Raising a lower bound a few operators at a time: 4 electrons in 4 orbitals of dimethylzinc with its Zn–C3 bond stretched to 4.10 Å

Dimethylzinc (C₂H₆Zn, SMILES C[Zn]C, with its heavy atoms numbered from the left), with its Zn–C3 bond stretched from 2.04 to 4.10 Å. Bond lengths in Å: C1–Zn 2.04. We keep 4 electrons in 4 localized RHF/def2-SVP orbitals, and freeze the other 44. Filled in the mean field: 1 = σ(C1–Zn), 2 = σ(Zn–C3). Empty: 3 = σ*(C1–Zn), 4 = σ*(C1–Zn–C3).

Let a_p and b_p remove an up and a down electron from orbital p, and E_pq = a_p†a_q + b_p†b_q. Then H = Σ h_pq E_pq + ½ Σ (pq|rs) (E_pq E_rs − δ_qr E_ps) is defined by these rounded integrals, with h_pq = h_qp and (pq|rs) = (qp|rs) = (rs|pq). Any others are set to zero. That can drop small repulsion integrals, apart from their mean field, which we add to h. With that and the rounding, this H is only a model of the active space. Energies are in millihartree.
h11 = −1300, h22 = −894, h33 = −635, h44 = −876, h12 = −15, h13 = −15, h14 = −52, h23 = 21, h24 = 38, h34 = 43
(11|11) = 506, (11|22) = 153, (11|33) = 320, (11|44) = 314, (22|22) = 345, (22|33) = 230, (22|44) = 246, (33|33) = 294, (33|44) = 278, (44|44) = 286
(12|12) = 7, (13|13) = 44, (14|14) = 75, (23|23) = 47, (24|24) = 93, (34|34) = 84
(11|12) = −11, (11|13) = 18, (11|14) = 97, (11|24) = −69, (11|34) = 122, (22|12) = −10, (22|13) = 5, (22|14) = −31, (22|23) = −31, (22|24) = 84, (22|34) = −75, (33|13) = 7, (33|14) = 20, (33|23) = 14, (33|24) = −28, (33|34) = 21, (44|12) = −6, (44|13) = 19, (44|14) = 29, (44|23) = −12, (44|34) = 20
(12|13) = −10, (12|14) = −16, (12|23) = 13, (12|24) = −16, (12|34) = −4, (13|14) = 44, (13|23) = −6, (13|24) = 6, (13|34) = 12, (14|23) = −10, (14|24) = −11, (14|34) = 55, (23|24) = −53, (23|34) = 2, (24|34) = −47

E₀ is the lowest energy of this finite-basis H for N↑ = 2 up and N↓ = 2 down electrons. Write u_p = a_p†a_p and d_p = b_p†b_p for the occupations. ⟨H⟩ is linear in the moments, the expectation values of normal-ordered products, which make up the reduced density matrices (RDMs). As H is real, we can take the state to be real, so that a product and its adjoint have the same moment. We also average every state over exchanging up and down, so that ⟨d1⟩ = ⟨u1⟩ and so on. Minimizing ⟨H⟩ over all values of the moments that meet a chosen set of necessary conditions is a semidefinite program, and gives a lower bound (the variational 2-RDM method, or bootstrap).

The N-representability conditions that we impose are:
- Sum rules: ⟨(N↑ − 2)X⟩ = ⟨(N↓ − 2)X⟩ = 0, where X is 1, a_p†a_q or b_p†b_q.
- Box bounds: a product of occupations has a moment between 0 and 1, and any other moment is within ±0.5.
- ⟨A†A⟩ ≥ 0 for each single operator A that is a product of one or two creators or annihilators.
- The square O†O has ⟨O†O⟩ ≥ 0 for every real combination O of the operators in a chosen basis, so that their moment matrix ⟨A†B⟩ is positive semidefinite. It has a block for each way of changing N↑ and N↓, up to exchanging them: a†a (with b†b and 1), a†b, aa, ba, a†a†, a†b†, a and a†. Complete blocks give the P (pair), Q (hole pair) and G (particle–hole) conditions.

This H is small enough to diagonalize, so we do that first. To make a trial state, we take the main kets of the exact lowest state, and optimize and round their amplitudes. This trial state, which we don't normalize, gives an upper bound. In its kets, pq creates the singlet pair a_p†b_q† + a_q†b_p†, and pp creates a_p†b_p†.
ψ = 100|11 22⟩ − 37|11 44⟩ + 20|11 34⟩ − 11|11 33⟩ − 10|11 24⟩ − 8|12 44⟩ − 8|22 44⟩ − 4|22 34⟩ + 4|33 44⟩ + 3|11 23⟩ − 3|22 33⟩ − 2|13 24⟩ − 2|23 44⟩
Its energy is U ≈ −3013.574, and its correlation energy, counted from its first ket, is 75. The orbitals hold 1.97, 1.61, 0.09 and 0.33 electrons. By the gap we mean U minus the lower bound, and by a gain or loss a rise or fall of the lower bound. We also solve with complete blocks beforehand, and use that bound and E₀ to judge our progress and decide when to stop.

We start with the operators that come nearest to annihilating ψ, those whose ⟨A†A⟩ in ψ is under 0.3 times its average over all states with this number and spin:
Block a†a: a1†a2, a1†a3, a1†a4, a2†a3, u3, a4†a3, b1†b2, b1†b3, b1†b4, b2†b3, d3, b4†b3
Block a†b: all but a2†b1, a2†b4, a3†b1, a3†b2, a3†b4, a4†b1 and a4†b2
Block aa: all but a2a1 and a4a1
Block ba: all but b1a1, b2a1, b4a1, b1a2, b2a2, b1a4 and b4a4
Block a†a†: all but a2†a3† and a3†a4†
Block a†b†: all but a2†b2†, a2†b3†, a3†b2†, a3†b3†, a3†b4†, a4†b3† and a4†b4†
Block a: a3
Block a†: a1†
The bound is then −4648.

At each step we look for single operators or small groups that would rule out the current minimizer, and shortlist them, mainly by cheap estimates that use ψ. We try each candidate by solving again, and keep the one that raises the bound most per operator. Those that we show or work through are picked afterwards: the winner, and a sample that favours large gains and violations. Choices are made before rounding, and ties or very near ties are broken arbitrarily. Gains, losses and computed bounds follow from the rounded gaps, so a very small gain or loss shows as zero. Moments, matrix entries, weights and other diagnostics are each rounded from unrounded values, so they can disagree in the last digits, or show as zero when small. Numbers are computed in floating point unless they are called proved. Proved bounds are rounded outwards, and the windows between them come from the printed numbers, as do percentages. By the minimizer we mean the optimal moments, taken near their analytic centre if they aren't unique.

In tables, O combines the new operators, and perhaps some already in the basis, so that its square has a negative average at the minimizer.

Steps 1 to 3, showing only what we keep:
step | gap | add | O | ⟨O†O⟩ | in ψ | gain
1 | 1634 | a2†b4 | a2†b4 − 0.8 a2†b2 | −1.0 | 0.10 | 616
2 | 1018 | a3†b4 | a3†b4 + 0.8 a3†b3 − 0.7 a1†b4 | −1.3 | 0.07 | 265
3 | 753 | a4†b2 | a4†b2 + 0.7 a1†b2 + 0.7 a1†b4 | −1.3 | 0.71 | 179

The dual solution is a certificate: it writes ⟨H⟩ as the bound plus nonnegative terms, such as weighted squares. A term's slack is its value in ψ, so the slacks add up to the gap and show where the bound, or ψ, falls short. In a tight certificate, an operator's square can therefore have a large weight only if the operator nearly annihilates ψ. A certificate's split into squares isn't unique, so squares that we quote in different places can come from different splits.

Step 4. The gap is 574. We try 49 candidates.
Slack in each block or other part of the certificate, leaving out any that rounds to zero: box bounds 408, single operators 50, a†a 1, a†b 96, aa 2, ba 2, a†a† 2, a†b† 13.
Terms with most slack, taking at most one from each block: 176(0.5 + ⟨a1†b1†b4a3⟩) has 81; the square of a4†b2 + 0.71 a2†b3 + 0.38 a3†b3 − 0.29 a2†b4 + … with weight 176 has 78; 150(0.5 + ⟨a1†b1†b4a4⟩) has 65.
The off-diagonal moments that lower the minimizer's energy most, relative to ψ, are ⟨u1a3†a4⟩ = −0.40 (−0.08 in ψ; coefficient 312 in ⟨H⟩, counting every term with this moment), ⟨d1a3†a4⟩ = −0.27 (−0.08 in ψ; coefficient 488 in ⟨H⟩) and ⟨a1†b1†b4a3⟩ = −0.5 (−0.04 in ψ; coefficient 176 in ⟨H⟩).
As a check, we then solve for each operator not yet in block a†a, with these gains: the constant → 2; u1 → 37; a2†a1 → 76; u2 → 17; a2†a4 → 29; a3†a1 → 89; a3†a2 → 62; a3†a4 → 69; a4†a1 → 135; a4†a2 → 35; u4 → 51; d1 → 37; b2†b1 → 76; d2 → 17; b2†b4 → 29; b3†b1 → 89; b3†b2 → 62; b3†b4 → 69; b4†b1 → 135; b4†b2 → 35; d4 → 51.
And for each not yet in block a†b: a2†b1 → 50; a3†b1 → 126; a3†b2 → 74; a4†b1 → 153.
And for each not yet in block aa: a2a1 → 29; a4a1 → 145.
And for each not yet in block ba: b1a1 → 140; b2a1 → 23; b4a1 → 33; b1a2 → 23; b2a2 → 69; b1a4 → 33; b4a4 → 1.
And for each not yet in block a†a†: a2†a3† → 145; a3†a4† → 29.
And for each not yet in block a†b†: a2†b2† → 43; a2†b3† → 56; a3†b2† → 56; a3†b3† → 61; a3†b4† → 121; a4†b3† → 121; a4†b4† → 85.
The best of these is also the best of our candidates. We keep a4†b1, which moves an electron from σ(C1–Zn) to σ*(C1–Zn–C3) and flips its spin.

Step 5. The gap is 421. We try 48 candidates, and show 12.
Slack by part: box bounds 225, single operators 33, a†a 1, a†b 146, aa 2, ba 1, a†a† 2, a†b† 11.
Terms with most slack: the square of a4†b1 − 0.91 a4†b2 − 0.81 a1†b3 − 0.74 a1†b4 + … with weight 87 has 101; 85(0.5 − ⟨u4a1†a3⟩) has 42.
(a) The minimizer has ⟨a2†b2†b3a3⟩ = −0.5 (−0.09 in ψ; coefficient 94 in ⟨H⟩), ⟨u2d2⟩ = 0.28 (0.79 in ψ) and ⟨u3d3⟩ = 0.15. For O = b3a3 + 0.9 b2a2,
⟨O†O⟩ = ⟨u3d3⟩ + 0.81⟨u2d2⟩ + 1.8⟨a2†b2†b3a3⟩ = 0.15 + 0.23 − 0.90 = −0.52, against 0.49 in ψ.
Adding b2a2 would constrain ⟨a2†b2†b3a3⟩, whose box-bound term has slack 39. It gains 71.
(b) The minimizer has ⟨a1†a4†a3a2⟩ = 0.5 (0.00 in ψ; coefficient −40 in ⟨H⟩), ⟨u4a1†a3⟩ = 0.5 (0.00 in ψ; coefficient −144 in ⟨H⟩), ⟨u1u4⟩ = 0.17, ⟨u2u3⟩ = 0.13, ⟨u3u4⟩ = 0.10 and ⟨u3a2†a4⟩ = 0.08. For O = a4a1 − 0.8 a3a2 − 0.8 a4a3,
⟨O†O⟩ = ⟨u1u4⟩ + 0.64⟨u2u3⟩ + 0.64⟨u3u4⟩ − 1.6⟨a1†a4†a3a2⟩ − 1.6⟨u4a1†a3⟩ − 1.28⟨u3a2†a4⟩ = 0.17 + 0.08 + 0.06 − 0.80 − 0.80 − 0.10 = −1.39, against 0.16 in ψ.
Adding a4a1 would constrain ⟨u4a1†a3⟩ and ⟨a1†a4†a3a2⟩, whose box-bound terms have slack 42 + 20 = 62. It gains 134.
Gains from other candidates: a2†a1 → 75; u2 → 30; a2†a4 → 26; a3†a1 → 45; a4†a2 → 28; b2†b1 → 75; b3†b2 → 83; d4 → 48; a2†a3† → 134; a2†b3† → 49.
We keep a4a1, which takes a pair from σ(C1–Zn) and σ*(C1–Zn–C3). The operator a4a1 + 2.1 a3a1 takes an electron from the combination of orbitals φ4 + 2.1φ3 (where φ_p is orbital p), which holds only 0.009 up electrons. So its square averages to only 0.0091 in ψ, against 0.15 for a4a1 alone. The new certificate has a4a1 in the square of a3a1 + 0.92 a4a1 − 0.32 a4a3 − 0.11 a3a2 + …, with weight 193, and its cross terms with a4a1 supply −112 of the coefficient −144 of ⟨u4a1†a3⟩ in ⟨H⟩.

Step 6. The gap is 287.3. We try 46 candidates, and show 10.
Terms with most slack: the square of a1†b3 + 0.85 a1†b2 − 0.84 a4†b1 + 0.79 a4†b2 + … with weight 82 has 69; 88(0.5 + ⟨a1†b1†b3a3⟩) has 41.
Off the diagonal, the energy is lowered most by ⟨d1a3†a4⟩ = −0.20 (−0.08 in ψ; coefficient 488 in ⟨H⟩), ⟨a1†b1†b3a3⟩ = −0.5 (−0.04 in ψ; coefficient 88 in ⟨H⟩) and ⟨a2†b2†b3a3⟩ = −0.5 (−0.09 in ψ; coefficient 94 in ⟨H⟩).
The minimizer has ⟨a1†b1†b3a2⟩ = 0.5 (0.00 in ψ; coefficient −40 in ⟨H⟩), ⟨a1†b1†b3a3⟩ = −0.5 (−0.04 in ψ; coefficient 88 in ⟨H⟩), ⟨u1⟩ = 0.65 (0.98 in ψ), ⟨u2⟩ = 0.70, ⟨u3⟩ = 0.23, ⟨u1d2⟩ = 0.65, ⟨u1d3⟩ = 0.07, ⟨a2†a3⟩ = 0.03 and ⟨d1a2†a3⟩ = −0.01. For O = a1†b2 + 0.9 a3†b1 − 0.8 a1†b3,
⟨O†O⟩ = [⟨u2⟩ − ⟨u1d2⟩] + 0.81[⟨u1⟩ − ⟨u1d3⟩] + 0.64[⟨u3⟩ − ⟨u1d3⟩] − 1.8⟨a1†b1†b3a2⟩ − 1.6[⟨a2†a3⟩ − ⟨d1a2†a3⟩] + 1.44⟨a1†b1†b3a3⟩ = 0.05 + 0.47 + 0.10 − 0.90 − 0.06 − 0.72 = −1.06, against 0.72 in ψ.
Adding a3†b1 would constrain ⟨a1†b1†b3a3⟩, ⟨a1†b1†b3a2⟩ and ⟨a1†b2†b3a3⟩, whose box-bound terms have slack 41 + 20 + 12 = 73. It gains 59.4.
Other candidates:
add | O | ⟨O†O⟩ | in ψ | gain
b3†b2 | a1†a3 − 0.9 a2†a3 − 0.9 b3†b2 | −0.92 | 0.56 | 57.4
a2†b1 | a1†b2 − a2†b1 | −0.95 | 0.22 | 45.7
b1a1 | b1a1 − 0.8 b3a2 − 0.8 b2a3 | −1.1 | 1.0 | 50.1
b1a1, b2a2, b4a4 | b3a3 + 0.9 b1a1 + 0.9 b2a2 + 0.6 b4a4 | −2.5 | 0.94 | 164.3
b2a2 | b3a3 + 0.8 b2a2 | −0.39 | 0.38 | 61.6
b1a4 | b1a3 + 0.7 b1a4 + 0.6 b4a3 | −0.19 | 0.018 | 36.8
b4a4 | b3a1 + b1a3 + 0.7 b4a4 | −0.11 | 0.15 | 6.3
a2†b3† | a1†b1† − 0.9 a2†b3† | −0.69 | 0.13 | 31.8
a3†b4† | a1†b1† + 0.6 a1†b4† + 0.5 a3†b4† | −0.10 | 0.18 | 25.9
We keep b2a2, which takes a pair from σ(Zn–C3).

Step 7. The gap is 225.7. We try 44 candidates, and show 10.
Slack by part: box bounds 111, single operators 11, a†a 1, a†b 74, aa 4, ba 17, a†b† 8.
The minimizer has ⟨a1†b1†b2a2⟩ = −0.5 (0.01 in ψ; coefficient 14 in ⟨H⟩) and ⟨u1d1⟩ = 0.44 (0.98 in ψ). For A = a2†b2† and B = a1†b1†,
⟨A†A⟩ = 1 − 2⟨u2⟩ + ⟨u2d2⟩ = 0
⟨A†B⟩ = ⟨a1†b1†b2a2⟩ = −0.5, ⟨B†B⟩ = 1 − 2⟨u1⟩ + ⟨u1d1⟩ = 0.07
So O = A + 0.9B has ⟨O†O⟩ = −0.84, against 0.21 in ψ.
Adding a2†b2† would constrain ⟨a1†b1†b2a2⟩, whose box-bound term has slack 7. It gains 18.2.
Other candidates:
add | O | ⟨O†O⟩ | in ψ | gain
a3†a1 | a3†a1 + b1†b3 − 0.9 b2†b3 | −1.1 | 0.92 | 49.6
a4†a1, b3†b1, b3†b2 | a1†a3 − a2†a3 + 0.9 b3†b1 + 0.5 a4†a1 − 0.5 b3†b2 | −2.0 | 1.0 | 90.6
a2†b1 | a1†b2 − a2†b1 | −0.95 | 0.22 | 34.2
a3†b1 | a1†b2 − 0.8 a1†b3 + 0.8 a3†b1 | −0.90 | 0.56 | 58.7
a3†b2 | a1†b3 + 0.6 a3†b2 | −0.20 | 0.30 | 16.3
b1a1 | b1a1 − 0.9 b3a2 − 0.9 b2a3 | −1.2 | 1.0 | 56.8
b1a2 | b3a3 − 0.6 b1a2 | −0.21 | 0.30 | 11.2
a2†b3† | a1†b1† − 0.9 a2†b3† | −0.68 | 0.13 | 32.2
a4†b4† | a1†b1† + 0.4 a1†b4† + 0.4 a4†b4† | −0.079 | 0.084 | 22.3
We keep a3†b1, which moves an electron from σ(C1–Zn) to σ*(C1–Zn) and flips its spin. The new certificate has a3†b1 in the square of a1†b3 − 0.46 a4†b1 − 0.45 a1†b2 − 0.31 a3†b1 + …, with weight 144, and its cross terms with a3†b1 supply all of the coefficient 88 of ⟨a1†b1†b3a3⟩ in ⟨H⟩.

If a square averages to −v at the minimizer, forcing it up to zero should raise the bound by about kv²/2, where k is its stiffness. A new operator often gains more than that, since it allows other squares too. One extra solve gives the stiffness of every square: 1/k = gᵀ(∇²Φ)⁻¹g, where g is the gradient of that average with respect to the independent moments, and Φ = −μ Σ log det is the interior-point solver's barrier, summed over the blocks and scalar inequalities, at the central path's point with μ = gap/200. These estimates can be a poor guide, so we leave them out at steps where box bounds account for much of the gap.

Step 8. The gap is 167.0. We try 43 candidates, and show 9.
Terms with most slack: the square of a1†b3 − 0.69 a4†b1 + 0.62 a1†b4 + 0.46 a4†b3 + … with weight 121 has 55; 64(0.5 + ⟨a1†a2†a4a3⟩) has 31; the square of b2a2 − 0.94 b4a3 − 0.94 b3a4 + 0.57 b3a3 + … with weight 83 has 19.
Off the diagonal, the energy is lowered most by ⟨d1a3†a4⟩ = −0.18 (−0.08 in ψ; coefficient 488 in ⟨H⟩), ⟨a1†b4†b3a4⟩ = −0.14 (0.00 in ψ; coefficient 220 in ⟨H⟩) and ⟨a1†a2†a4a3⟩ = −0.5 (−0.02 in ψ; coefficient 64 in ⟨H⟩).
The minimizer has ⟨a1†b1†b2a2⟩ = −0.5 (0.01 in ψ; coefficient 14 in ⟨H⟩), ⟨u1⟩ = 0.66 (0.98 in ψ), ⟨u2⟩ = 0.71 and ⟨u1d2⟩ = 0.66. For O = a1†b2 − a2†b1,
⟨O†O⟩ = [⟨u2⟩ − ⟨u1d2⟩] + [⟨u1⟩ − ⟨u1d2⟩] + 2⟨a1†b1†b2a2⟩ = 0.05 + 0.00 − 1.00 = −0.95, against 0.22 in ψ.
Adding a2†b1 would give the enlarged matrix the lowest eigenvalue −0.50, whose eigenvector's square has stiffness 270, which suggests a gain of 34. It gains 19.4.
Other candidates:
add | lowest eigenvector of the enlarged matrix | eigenvalue −v | eigenvector's square in ψ | k | kv²/2 | gain
a4†a1 | 0.6 a2†a3 − 0.6 a4†a1 − 0.3 b1†b4 − 0.3 b1†b3 + … | −0.30 | 0.24 | 2000 | 90 | 33.4
a4†a1, b3†b2, b4†b1 | 0.5 a2†a3 + 0.4 b2†b3 − 0.4 b1†b4 − 0.4 a4†a1 + … | −0.46 | 0.22 | 660 | 70 | 37.3
b4†b1 | 0.6 b2†b3 − 0.6 b4†b1 − 0.3 a1†a4 − 0.3 a1†a3 + … | −0.30 | 0.24 | 2000 | 90 | 33.4
a2a1 | 0.8 a4a3 + 0.5 a2a1 + 0.2 a4a2 − 0.2 a3a1 + … | −0.29 | 0.23 | 1600 | 67 | 26.2
b4a1 | 0.6 b3a1 + 0.6 b4a1 + 0.4 b3a4 + 0.3 b1a3 + … | −0.16 | 0.016 | 4100 | 52 | 44.9
a2†b2† | 0.7 a2†b2† + 0.7 a1†b1† + 0.1 a2†b4† + 0.1 a4†b2† + … | −0.48 | 0.10 | 270 | 31 | 19.3
a3†b2† | 0.5 a3†b2† − 0.5 a4†b2† − 0.4 a2†b4† − 0.3 a1†b1† + … | −0.091 | 0.020 | 3100 | 13 | 16.1
a3†b3† | 0.8 a1†b1† + 0.3 a3†b3† + 0.3 a1†b4† + 0.3 a4†b1† + … | −0.10 | 0.092 | 2500 | 13 | 13.0
We keep b4a1, which takes a pair from σ(C1–Zn) and σ*(C1–Zn–C3). The operator b4a1 + 2.1 b3a1 takes an electron from the combination of orbitals φ4 + 2.1φ3, which holds only 0.009 down electrons. So its square averages to only 0.0066 in ψ, against 0.15 for b4a1 alone. The new certificate has b4a1 in the square of b3a1 + 0.69 b3a4 + 0.69 b4a1 − 0.41 b2a2 + …, with weight 216, and its cross terms with b4a1 supply 298 of the coefficient 488 of ⟨d1a3†a4⟩ in ⟨H⟩.

Step 9. The gap is 122.1. We try 39 candidates, and show 6.
Slack by part: box bounds 38, single operators 4, a†a 1, a†b 60, aa 3, ba 10, a†b† 6.
Terms with most slack: the square of a1†b3 + 0.77 a1†b4 − 0.59 a4†b1 + 0.37 a4†b3 + … with weight 136 has 37; 64(0.5 + ⟨a1†a2†a4a3⟩) has 31.
Off the diagonal, the energy is lowered most by ⟨a1†a2†a4a3⟩ = −0.5 (−0.02 in ψ; coefficient 64 in ⟨H⟩), ⟨d2a2†a4⟩ = −0.15 (−0.08 in ψ; coefficient 336 in ⟨H⟩), ⟨a3†b3†b4a4⟩ = −0.10 (0.03 in ψ; coefficient 168 in ⟨H⟩) and ⟨a1†b1†b4a4⟩ = −0.22 (−0.07 in ψ; coefficient 150 in ⟨H⟩).
The minimizer has ⟨a1†a2†a4a3⟩ = −0.5 (−0.02 in ψ; coefficient 64 in ⟨H⟩), ⟨u1u2⟩ = 0.54 (0.79 in ψ), ⟨u1⟩ = 0.72, ⟨u2⟩ = 0.77, ⟨u3⟩ = 0.13, ⟨u4⟩ = 0.37 and ⟨u3u4⟩ = 0.04. For O = a1†a2† + 0.6 a3†a4†,
⟨O†O⟩ = [1 − ⟨u1⟩ − ⟨u2⟩ + ⟨u1u2⟩] + 0.36[1 − ⟨u3⟩ − ⟨u4⟩ + ⟨u3u4⟩] + 1.2⟨a1†a2†a4a3⟩ = 0.05 + 0.19 − 0.60 = −0.36, against 0.27 in ψ.
Adding a3†a4† gains 24.2.
Other candidates:
add | O | ⟨O†O⟩ | in ψ | gain
a4†a1 | a2†a3 − 0.6 a4†a1 | −0.28 | 0.32 | 27.0
b2†b1 | a1†a2 + b2†b1 | −0.57 | 0.23 | 6.4
a2†b1 | a1†b2 − a2†b1 | −0.95 | 0.22 | 18.6
a2a1 | a4a3 + 0.6 a2a1 | −0.37 | 0.27 | 24.3
b4a4 | b3a3 + 0.7 b4a4 + 0.6 b2a2 | −0.18 | 0.054 | 23.3
We keep a4†a1, which moves an electron from σ(C1–Zn) to σ*(C1–Zn–C3). The new certificate has a4†a1 in the square of b1†b3 − 0.98 a2†a3 + 0.68 a4†a1 + 0.61 b4†b3 + …, with weight 49, and its cross terms with a4†a1 supply all of the coefficient 64 of ⟨a1†a2†a4a3⟩ in ⟨H⟩.

Step 10. The gap is 95.1. We try 37 candidates, and show 11.
(a) The minimizer has ⟨a1†b1†b2a2⟩ = −0.5 (0.01 in ψ; coefficient 14 in ⟨H⟩), ⟨u1d1⟩ = 0.48 (0.98 in ψ), ⟨u2d2⟩ = 0.55, ⟨u4d4⟩ = 0.27, ⟨a1†b1†b4a4⟩ = −0.21 and ⟨a2†b2†b4a4⟩ = −0.29. For O = b1a1 + b2a2 + b4a4,
⟨O†O⟩ = ⟨u1d1⟩ + ⟨u2d2⟩ + ⟨u4d4⟩ + 2⟨a1†b1†b2a2⟩ + 2⟨a1†b1†b4a4⟩ + 2⟨a2†b2†b4a4⟩ = 0.48 + 0.55 + 0.27 − 1.00 − 0.42 − 0.58 = −0.70, against 1.2 in ψ.
Adding b1a1 and b4a4 would give eigenvalue −0.41 and stiffness 610, so we expect 51. They gain 47.9, and separately they gain 11.7 and 23.0.
(b) The minimizer has ⟨u1⟩ = 0.73 and ⟨u2⟩ = 0.77. For O = a1†b1† + a2†b2†,
⟨O†O⟩ = [1 − 2⟨u1⟩ + ⟨u1d1⟩] + [1 − 2⟨u2⟩ + ⟨u2d2⟩] + 2⟨a1†b1†b2a2⟩ = 0.02 + 0.01 − 1.00 = −0.97, against 0.22 in ψ.
Adding a2†b2† would give eigenvalue −0.51 and stiffness 420, so we expect 55. It gains 17.1.
Gains from other candidates: a2†a1 → 6.9; a3†a4 → 3.3; b2†b1 → 7.4; b3†b2 → 4.6; b4†b1 → 2.8; a2†b1 → 18.4; b4a4 → 23.0; a3†b3† → 6.3; a3†b4† → 7.7.
We keep b1a1 and b4a4. The new certificate has b1a1 in the square of b3a3 + 0.92 b4a4 + 0.77 b3a1 + 0.47 b1a1 + …, with weight 82, and its cross terms with b1a1 supply 77 of the coefficient 88 of ⟨a1†b1†b3a3⟩ in ⟨H⟩.

Step 11. The gap is 47.2. We try 40 candidates, and show 9.
Slack by part: a†a 12.9, a†b 14.2, aa 1.2, ba 13.2, a†b† 5.7.
Terms with most slack: the square of b1†b3 − 0.75 a2†a3 + 0.47 b4†b3 + 0.41 a4†a1 + … with weight 104 has 13; the square of b3a3 + 0.93 b4a4 + 0.73 b3a1 + 0.73 b3a4 + … with weight 82 has 10.
(a) The minimizer has ⟨u1d1⟩ = 0.65 (0.98 in ψ). For A = a1†b1† and B = a3†b4†,
⟨A†A⟩ = 1 − 2⟨u1⟩ + ⟨u1d1⟩ = 0.002
⟨A†B⟩ = ⟨a1†b1†b4a3⟩ = −0.082, ⟨B†B⟩ = 1 − ⟨u3⟩ − ⟨u4⟩ + ⟨u3d4⟩ = 0.68
So O = A + 0.1B has ⟨O†O⟩ = −0.0076, against 0.011 in ψ.
Adding a3†b4† would give eigenvalue −0.013 and stiffness 20000, so we expect 1.7. It gains 2.9.
(b) The minimizer has ⟨u1u2⟩ = 0.65 (0.79 in ψ) and ⟨a1†a2†a4a3⟩ = −0.16 (−0.02 in ψ; coefficient 64 in ⟨H⟩). For A = a1†a2†, B = a1†a3† and C = a3†a4†,
⟨A†A⟩ = 1 − ⟨u1⟩ − ⟨u2⟩ + ⟨u1u2⟩ = 0.026
⟨A†B⟩ = −⟨a2†a3⟩ + ⟨u1a2†a3⟩ = 0.036, ⟨B†B⟩ = 1 − ⟨u1⟩ − ⟨u3⟩ + ⟨u1u3⟩ = 0.14
⟨A†C⟩ = ⟨a1†a2†a4a3⟩ = −0.164, ⟨B†C⟩ = ⟨a1†a4⟩ − ⟨u3a1†a4⟩ = −0.01, ⟨C†C⟩ = 1 − ⟨u3⟩ − ⟨u4⟩ + ⟨u3u4⟩ = 0.65
So O = A − 0.2B + 0.2C has ⟨O†O⟩ = −0.022, against 0.028 in ψ.
Adding a3†a4† would give eigenvalue −0.028 and stiffness 4300, so we expect 1.7. It gains 2.0.
(c) The minimizer has ⟨u1d1⟩ = 0.654 (0.98 in ψ), ⟨u1⟩ = 0.826, ⟨u4⟩ = 0.30, ⟨u4d4⟩ = 0.24 and ⟨a1†b1†b4a4⟩ = −0.16. For O = a1†b1† + 0.2 a4†b4†,
⟨O†O⟩ = [1 − 2⟨u1⟩ + ⟨u1d1⟩] + 0.04[1 − 2⟨u4⟩ + ⟨u4d4⟩] + 0.4⟨a1†b1†b4a4⟩ = 0.002 + 0.026 − 0.064 = −0.036, against 0.015 in ψ.
Adding a4†b4† would give eigenvalue −0.071 and stiffness 2000, so we expect 5.0. It gains 9.8.
Gains from other candidates: u1, d1 and d2 → 11.7; b4†b2 → 6.4; a3†b2 → 3.9; a2†b2† → 4.8; a2†b2† and a4†b4† → 14.0; a2†b3† → 4.8.
We keep a4†b4†, which puts a pair into σ*(C1–Zn–C3). To see why a1†b1† and a4†b4† go together, note that a1†b1†|22 44⟩ = a4†b4†|11 22⟩. These kets have amplitudes −8 and 100 in ψ, so they cancel in a1†b1† + 0.08 a4†b4†. Its square averages to 0.0045 in ψ, against 0.010 for a1†b1† alone. The new certificate has a4†b4† in the square of a1†b1† + 0.44 a1†b4† + 0.44 a4†b1† + 0.16 a4†b4† + …, with weight 250, and its cross terms with a4†b4† supply 78 of the coefficient 150 of ⟨a1†b1†b4a4⟩ in ⟨H⟩.

Step 12. The gap is 37.4. We try 37 candidates, and show 6.
Off the diagonal, the energy is lowered most by ⟨d1a2†a4⟩ = 0.01 (−0.04 in ψ; coefficient −276 in ⟨H⟩), ⟨d1a1†a4⟩ = −0.04 (−0.01 in ψ; coefficient 388 in ⟨H⟩) and ⟨a1†a2†a4a3⟩ = −0.19 (−0.02 in ψ; coefficient 64 in ⟨H⟩).
add | eigenvector | −v | in ψ | k | kv²/2 | gain
b3†b2 | 0.7 a2†a3 − 0.4 b1†b3 − 0.3 b1†b4 + 0.2 b3†b2 + … | −0.010 | 0.057 | 5100 | 0.3 | 0.9
b4†b2 | 0.7 b1†b3 − 0.6 a2†a3 + 0.3 b4†b2 + 0.2 a1†a3 + … | −0.073 | 0.054 | 2700 | 7.2 | 6.5
a2†b1 | 0.6 a1†b2 − 0.6 a2†b1 − 0.3 a2†b4 + 0.2 a2†b2 + … | −0.087 | 0.067 | 310 | 1.2 | 4.3
b2a1 | 0.5 b4a3 − 0.4 b4a4 − 0.4 b3a3 + 0.2 b2a1 + … | −0.015 | 0.024 | 7400 | 0.8 | 2.0
b1a4 | 0.5 b3a1 + 0.5 b1a3 + 0.4 b4a1 + 0.4 b1a4 + … | −0.026 | 0.0058 | 5200 | 1.8 | 2.7
a2†b2† | 0.7 a2†b2† + 0.6 a1†b1† + 0.3 a4†b4† + 0.2 a2†b4† + … | −0.14 | 0.028 | 260 | 2.5 | 4.2
We keep b4†b2, which moves an electron from σ(Zn–C3) to σ*(C1–Zn–C3). Note that a2†a3|11 34⟩ = b4†b2|11 22⟩. These kets have amplitudes 20 and 100 in ψ, so they cancel in a2†a3 − 0.2 b4†b2. Its square averages to 0.012 in ψ, against 0.043 for a2†a3 alone. The new certificate has b4†b2 in the square of b1†b3 − 0.69 a2†a3 + 0.53 b4†b3 + 0.23 b4†b2 + …, with weight 84, and its cross terms with b4†b2 supply 39 of the coefficient 64 of ⟨a1†a2†a4a3⟩ in ⟨H⟩.

Step 13. The gap is 30.9. We try 38 candidates, and show 7.
Terms with most slack: the square of b3a3 + 0.8 b4a4 + 0.69 b3a4 + 0.49 b4a1 + … with weight 94 has 10; the square of a2†b4 + 0.51 a4†b4 + 0.48 a1†b2 − 0.44 a2†b2 + … with weight 159 has 6.
(a) The minimizer has ⟨u1d1⟩ = 0.71 (0.98 in ψ). For A = a1†b1†, B = a4†b3† and C = a4†b4†,
⟨A†A⟩ = 1 − 2⟨u1⟩ + ⟨u1d1⟩ = 0.010
⟨A†B⟩ = ⟨a1†b1†b4a3⟩ = −0.102, ⟨B†B⟩ = 1 − ⟨u3⟩ − ⟨u4⟩ + ⟨u3d4⟩ = 0.70
⟨A†C⟩ = ⟨a1†b1†b4a4⟩ = −0.062, ⟨B†C⟩ = −⟨a3†a4⟩ + ⟨d4a3†a4⟩ = 0.01, ⟨C†C⟩ = 1 − 2⟨u4⟩ + ⟨u4d4⟩ = 0.65
So O = A + 0.1B + 0.1C has ⟨O†O⟩ = −0.0091, against 0.0054 in ψ.
Adding a4†b3† would give eigenvalue −0.018 and stiffness 19000, so we expect 3.1. It gains 4.2.
(b) The minimizer has ⟨a1†b1†b2a2⟩ = −0.11 (0.01 in ψ; coefficient 14 in ⟨H⟩), ⟨u1d1⟩ = 0.71 (0.98 in ψ), ⟨u2d2⟩ = 0.69 (0.79 in ψ), ⟨u1⟩ = 0.85, ⟨u2⟩ = 0.80, ⟨u4⟩ = 0.27, ⟨u4d4⟩ = 0.20, ⟨a1†b1†b4a4⟩ = −0.06 and ⟨a2†b2†b4a4⟩ = −0.29. For O = a2†b2† + 0.9 a1†b1† + 0.4 a4†b4†,
⟨O†O⟩ = [1 − 2⟨u2⟩ + ⟨u2d2⟩] + 0.81[1 − 2⟨u1⟩ + ⟨u1d1⟩] + 0.16[1 − 2⟨u4⟩ + ⟨u4d4⟩] + 1.8⟨a1†b1†b2a2⟩ + 0.8⟨a2†b2†b4a4⟩ + 0.72⟨a1†b1†b4a4⟩ = 0.09 + 0.01 + 0.11 − 0.20 − 0.23 − 0.04 = −0.26, against 0.059 in ψ.
Adding a2†b2† would give eigenvalue −0.16 and stiffness 280, so we expect 3.6. It gains 6.5.
Gains from other candidates: u2 and d1 → 6.2; a4†a2 → 1.5; b3†b2 → 0.3; b1a4 → 3.2; a3†b2† → 3.7.
We keep a2†b2†, which puts a pair into σ(Zn–C3). Note that a2†b2†|11 44⟩ = a4†b4†|11 22⟩. These kets have amplitudes −37 and 100 in ψ, so they cancel in a2†b2† + 0.37 a4†b4†. Its square averages to 0.074 in ψ, against 0.18 for a2†b2† alone. The new certificate has a2†b2† in the square of a2†b2† + 0.9 a2†b4† + 0.9 a4†b2† + 0.28 a4†b4† + …, with weight 45, and its cross terms with a2†b2† supply 163 of the coefficient 336 of ⟨d2a2†a4⟩ in ⟨H⟩.

Step 14. The gap is 24.44. We try 36 candidates, and show 6.
Off the diagonal, the energy is lowered most by ⟨d1a1†a4⟩ = −0.04 (−0.01 in ψ; coefficient 388 in ⟨H⟩), ⟨a1†b1†b4a3⟩ = −0.09 (−0.04 in ψ; coefficient 176 in ⟨H⟩), ⟨a2†a3⟩ = −0.06 (0.01 in ψ; coefficient 84 in ⟨H⟩) and ⟨d1a2†a4⟩ = −0.026 (−0.045 in ψ; coefficient −276 in ⟨H⟩).
add | eigenvector | −v | in ψ | k | kv²/2 | gain
a4†a2 | 0.7 b1†b3 − 0.4 b2†b3 − 0.3 a2†a3 + 0.2 a4†a2 + … | −0.012 | 0.021 | 16000 | 1.2 | 1.40
b3†b2 | 0.6 a1†a3 − 0.6 a2†a3 + 0.3 b1†b4 − 0.1 b3†b2 + … | −0.013 | 0.012 | 3700 | 0.31 | 0.95
a3†b2 | 0.5 a2†b4 + 0.4 a1†b3 − 0.4 a2†b3 + 0.2 a3†b2 + … | −0.027 | 0.011 | 4400 | 1.6 | 2.98
a3†b3† | 0.8 a1†b1† + 0.4 a2†b2† + 0.2 a4†b4† + 0.1 a3†b3† + … | −0.013 | 0.014 | 20000 | 1.7 | 2.42
a3†b4† | 0.7 a2†b2† − 0.5 a1†b1† + 0.3 a2†b4† − 0.2 a3†b4† + … | −0.039 | 0.027 | 11000 | 8.4 | 6.58
a3†b4†, a4†b3† | 0.7 a2†b2† − 0.5 a1†b1† − 0.2 a3†b4† − 0.2 a4†b3† + … | −0.069 | 0.010 | 6700 | 16 | 11.30
We keep a3†b4†, which puts a pair into σ*(C1–Zn) and σ*(C1–Zn–C3). The new certificate has a3†b4† in the square of a1†b1† − 0.76 a2†b2† − 0.54 a2†b4† + 0.28 a3†b4† + …, with weight 106, and its cross terms with a3†b4† supply 59 of the coefficient 176 of ⟨a1†b1†b4a3⟩ in ⟨H⟩.

Step 15. The gap is 17.86. We try 37 candidates, and show 12.
Terms with most slack: the square of a2†b2† + 0.64 a2†b4† + 0.54 a3†b1† + 0.51 a4†b2† + … with weight 87 has 5.0; the square of a2†b4 + 0.87 a2†b3 − 0.79 a1†b3 + 0.76 a1†b2 + … with weight 95 has 2.7; the square of b1†b3 − 0.64 a2†a3 + 0.58 b4†b3 + 0.42 a1†a3 + … with weight 100 has 2.4.
(a) The minimizer has ⟨u4⟩ = 0.20 (0.17 in ψ) and ⟨a2†a3⟩ = −0.04 (0.01 in ψ; coefficient 84 in ⟨H⟩). For A = a4†b2†, B = a3†b2† and C = a2†b2†,
⟨A†A⟩ = 1 − ⟨u2⟩ − ⟨u4⟩ + ⟨u2d4⟩ = 0.0623
⟨A†B⟩ = −⟨a3†a4⟩ + ⟨d2a3†a4⟩ = 0.0850, ⟨B†B⟩ = 1 − ⟨u2⟩ − ⟨u3⟩ + ⟨u2d3⟩ = 0.161
⟨A†C⟩ = −⟨a2†a4⟩ + ⟨d2a2†a4⟩ = −0.0469, ⟨B†C⟩ = −⟨a2†a3⟩ + ⟨d2a2†a3⟩ = 0.027, ⟨C†C⟩ = 1 − 2⟨u2⟩ + ⟨u2d2⟩ = 0.172
So O = A − 0.6B + 0.4C has ⟨O†O⟩ = −0.0047, against 0.0061 in ψ.
Adding a3†b2† would give eigenvalue −0.020 and stiffness 4200, so we expect 0.84. It gains 2.17.
(b) The minimizer has ⟨u2d2⟩ = 0.74 (0.79 in ψ). For A = a2†b2†, B = a4†b4†, C = a3†b4† and D = a4†b3†,
⟨A†A⟩ = 1 − 2⟨u2⟩ + ⟨u2d2⟩ = 0.172
⟨A†B⟩ = ⟨a2†b2†b4a4⟩ = −0.298, ⟨B†B⟩ = 1 − 2⟨u4⟩ + ⟨u4d4⟩ = 0.746
⟨A†C⟩ = ⟨a2†b2†b4a3⟩ = 0.162, ⟨B†C⟩ = −⟨a3†a4⟩ + ⟨d4a3†a4⟩ = 0.020, ⟨C†C⟩ = 1 − ⟨u3⟩ − ⟨u4⟩ + ⟨u3d4⟩ = 0.78
⟨A†D⟩ = ⟨a2†b2†b4a3⟩ = 0.162, ⟨B†D⟩ = −⟨a3†a4⟩ + ⟨d4a3†a4⟩ = 0.020, ⟨C†D⟩ = ⟨a3†b4†b3a4⟩ = 0.04, ⟨D†D⟩ = 1 − ⟨u3⟩ − ⟨u4⟩ + ⟨u3d4⟩ = 0.78
So O = A + 0.4B − 0.2C − 0.2D has ⟨O†O⟩ = −0.017, against 0.011 in ψ.
Adding a4†b3† would give eigenvalue −0.026 and stiffness 31000, so we expect 10. It gains 4.72.
Gains from other candidates: a2†a4 → 0.19; a3†a1 → 0.85; a4†a2 → 0.68; b3†b2 → 1.21; a3†b2 → 1.88; b2a1 → 1.26; b2a1 and b1a2 → 1.44; b1a4 → 0.27; a2†b3† → 4.27; a2†b3†, a3†b3† and a4†b3† → 11.60.
We keep a4†b3†, which puts a pair into σ*(C1–Zn) and σ*(C1–Zn–C3).

Steps 16 to 19, showing only what we keep:
step | gap | add | O | ⟨O†O⟩ | in ψ | gain
16 | 13.14 | a3†b3† | a1†b1† + 0.4 a2†b2† + 0.3 a4†b4† + 0.14 a3†b3† | −0.015 | 0.012 | 4.98
17 | 8.16 | a2†b3† | a2†b4† + 0.6 a1†b1† − 0.6 a2†b3† + 0.2 a2†b2† | −0.011 | 0.0042 | 1.90
18 | 6.26 | b3†b2 | a2†a3 − 0.9 a1†a3 − 0.7 b1†b4 + 0.2 b3†b2 − 0.2 b4†b2 − 0.1 a4†a1 | −0.019 | 0.013 | 0.90
19 | 5.36 | a3†b2† | a2†b4† + a4†b2† + 0.5 a2†b2† − 0.5 a2†b3† − 0.5 a3†b2† | −0.012 | 0.0020 | 0.80

With 20 operators added, the bound is −3018.13 and the gap is 4.56. We stop here to keep the program small.

To judge what completing one block would gain, we can add up kv²/2 over the negative eigenvectors that it would have at the last minimizer:
block | lowest eigenvalue | Σ kv²/2 | gain
a†a | −0.019 | 1.8 | 3.17
a†b | −0.0029 | 0.09 | 0.25
aa | −0.00056 | 0.02 | 0.04
ba | −0.0066 | 0.33 | 0.81
a†a† | −0.00056 | 0.02 | 0.04
Completing every block, which gives all of P, Q and G, would leave a gap of 1.089. Adding the T1 and T2 conditions as well, ⟨O†O + OO†⟩ ≥ 0 for every cubic O, would leave 0.462.

A cheaper search takes the candidate with the highest score per operator at each step, without trying the others. Let −v be the lowest eigenvalue that the candidate's block would have at the minimizer, and s the average in ψ of that eigenvector's square. From the same start, each score picks up to 13 operators, and stops sooner if it finds no candidate that fits. These are its picks, and the gap after each:
By the violation v: a2†b2† → 1350; a3†a4 → 1055; a4†b4† → 860; a2†b3† → 604; b2a2 → 407; a4†b3† → 288.1; a3†b3† → 231.9; u1 → 149.1; b4a4 → 108.2; a2a1 → 77.7; d2 → 40.5; b1a1 → 28.93; a3†b4† → 20.43.
By the relative violation v/(v + s): a2†b4 → 1018; u4 → 866; a4a1 → 750; b4a1 → 695; a2†b3† → 664; a3†b4 → 566; a2†b1 → 549; a4†b2 → 342; b4a4 → 324; b2a2 → 270.3; b1a4 → 267.6; b1a1 → 103.3; b4†b2 → 62.8.
By their product v²/(v + s): a2†b4 → 1018; a3†b4 → 753; a4†b4† → 656; b1a1 → 517; a2†b2† → 402; b2a2 → 264.5; a4a1 → 165.5; b2a1 → 127.9; a4†a2 → 99.8; b4a4 → 67.5; b1a4 → 29.56; a2†b3† → 22.42; a3†b4† → 15.00.
The search above left 30.9 after 13 operators.

The sum-of-squares certificate for the conditions that we chose, rounded to rational numbers and verified in exact arithmetic, proves E₀ ≥ −3018.14. These are some of its main squares:
weight | operator | slack
386 | a1†b1† + 0.26 a1†b4† + 0.26 a4†b1† + 0.12 a4†b4† + … | 0.24
325 | b3a1 + 0.59 b4a1 + 0.38 b4a4 + 0.36 b3a4 + … | 0.50
210 | a2†b2† + 0.36 a2†b4† + 0.36 a4†b2† + 0.32 a4†b4† + … | 0.09
201 | a3a1 + 0.58 a4a1 − 0.41 a4a3 − 0.3 a3a2 + … | 0.27
47 | b3a4 + 0.9 b4a3 − 0.78 b4a2 − 0.71 b2a4 + … | 0.29
37 | a2†b4† + 0.98 a4†b2† − 0.67 a2†b3† − 0.65 a3†b2† + … | 0.08
Since a1†b1† puts an electron into the nearly full σ(C1–Zn), it nearly annihilates ψ, and its square averages to only 0.010 there.

With the trial state, we have proved −3018.14 ≤ E₀ ≤ −3013.57, a window of 4.57, or 6.1% of ψ's correlation energy. Our earlier diagonalization gave E₀ ≈ −3014.04, so the lower bound is off by 4.10 and the upper by 0.47.